The magnetization curve of a spin-½ Heisenberg strip with four sites, one square and two pentagons per cell

Each cell n ∈ ℤ has spins aₙ, bₙ, cₙ and dₙ of length ½ (ħ = 1), and

H = H₀ − h Sᶻ_total, with H₀ = Σₙ [2 aₙ·bₙ + aₙ·cₙ + aₙ·dₙ + cₙ·aₙ₊₁ + dₙ·aₙ₊₁ + bₙ·bₙ₊₁].

Bound M, the ground state's Sᶻ per cell, for h ≥ 0.

Bounds on energies, M and h are rounded outwards (lower ones down, upper ones up). Widths come from the printed bounds.

Let e(h) be the ground-state energy per cell. At h = 3.2, the translates of

K = a₁·b₁ + a₂·b₂ + a₁·c₁ + a₁·d₁ + c₁·a₂ + d₁·a₂ + b₁·b₂ − 1.6 aᶻ₁ − 1.6 aᶻ₂ − 1.6 bᶻ₁ − 1.6 bᶻ₂ − 3.2 cᶻ₁ − 3.2 dᶻ₁

add up to H. The lowest sectors of K begin at −3.818 for total Sᶻ = 0 (20 states), −5.2762 for 1 (15), −5.091 for 2 (6) and −4.65 for 3 (1). So e(3.2) ≥ −5.277.

Below, L ≤ e comes in the same way from clusters of up to ten spins, with the best added operator that cancels between translates. These are separate certificates, which are not printed, and L(3.2) = −5.2495 improves on the bound from K. A matrix-product state with ⟨H₀⟩ ≤ ε and magnetization m (both rounded safely) gives e ≤ U = ε − hm, rounded up. Reversing all spins shows that M ≥ 0 for h > 0. A ground state at h is a trial state at h′, so (h′ − h)M ≤ U(h) − L(h′), and the best h′ on each side gives the last column. A cluster certificate proves M = 2 for h > 4.001.

h | ε | m | U | L | proved M
0 | −2.1288 | 0.6055 | −2.1288 | −2.196 | within ±0.81
0.4 | −2.0478 | 1 | −2.4478 | −2.45 | 0.62 to 1.01
0.8 | −2.0478 | 1 | −2.8478 | −2.8491 | 0.9945 to 1.0007
1.2 | −2.0478 | 1 | −3.2478 | −3.249 | 0.9972 to 1.0009
1.6 | −2.0478 | 1 | −3.6478 | −3.649 | 0.9983 to 1.0011
2 | −2.0478 | 1 | −4.0478 | −4.049 | 0.9989 to 1.0015
2.4 | −2.0478 | 1 | −4.4478 | −4.4491 | 0.9991 to 1.0022
2.8 | −2.0478 | 1 | −4.8478 | −4.8492 | 0.9993 to 1.0043
3.2 | −2.0478 | 1 | −5.2478 | −5.2495 | 0.999 to 1.013
3.6 | −1.5607 | 1.1355 | −5.6485 | −5.6527 | 0.99 to 1.51
4 | 1.75001 | 2 | −6.24999 | −6.25001 | 1.49 to 2
4.4 | 1.75 | 2 | −7.05 | −7.05 | 2

The trial energy −2.0478 − h exceeds L(0.4) by at most 0.0022 and L(3.2) by at most 0.0017, so 1 − 0.0022/(h − 0.4) ≤ M ≤ 1 + 0.0017/(3.2 − h) in between. For 1.1 ≤ h ≤ 2.5, this keeps M within 0.9968 to 1.0025, where 1 is 1/2 of saturation. The trial state at h = 0.4 has, averaged over n, ⟨aᶻₙ⟩ = −0.255, ⟨bᶻₙ⟩ = 0.314, ⟨cᶻₙ⟩ = 0.470, ⟨dᶻₙ⟩ = 0.470, ⟨aₙ·bₙ⟩ = −0.588, ⟨aₙ·cₙ⟩ = −0.235, ⟨aₙ·dₙ⟩ = −0.235, ⟨cₙ·aₙ₊₁⟩ = −0.235, ⟨dₙ·aₙ₊₁⟩ = −0.235 and ⟨bₙ·bₙ₊₁⟩ = 0.070.

At h = 2, the rows 0.8 and 3.2 give (−2.8491 + 4.0478)/1.2 ≤ M ≤ (−4.0478 + 5.2495)/1.2. That interval depends on the cluster (a run of sites in the order a₁, b₁, c₁, d₁, a₂, …) as follows.

best of up to three clusters of each length, by the sum of both L | L(0.8) | L(3.2) | M(2) | width, as a part of saturation | time
a₁…b₂ | −3.003 | −5.277 | 0.87 to 1.03 | 8.0% | 0.1 s
b₁…d₂ | −2.894 | −5.322 | 0.96 to 1.07 | 5.5% | 0.2 s
a₁…d₂ | −2.869 | −5.263 | 0.982 to 1.013 | 1.6% | 0.5 s
b₁…b₃ | −2.8496 | −5.2501 | 0.9985 to 1.0020 | 0.18% | 2 s
first table (up to 10 spins) | −2.8491 | −5.2495 | 0.9989 to 1.0015 | 0.13% | 10 s

The rounded table can't prove an exactly flat plateau, but it limits how wide one can be. A state of magnetization M has ⟨H₀⟩ ≥ L + hM for every row of the first table. To be a ground state it must lie at or below every trial energy, which is possible only between the fields listed here for chosen values of M.

M | ⟨H₀⟩ ≥ | lowest h | highest h
0 | −2.196 | 0 | (−2.1288 + 2.196)/0.6055 ≤ 0.12
1 | −2.049 | (−2.049 + 2.1288)/(1 − 0.6055) ≥ 0.20 | (−1.5607 + 2.049)/(1.1355 − 1) ≤ 3.61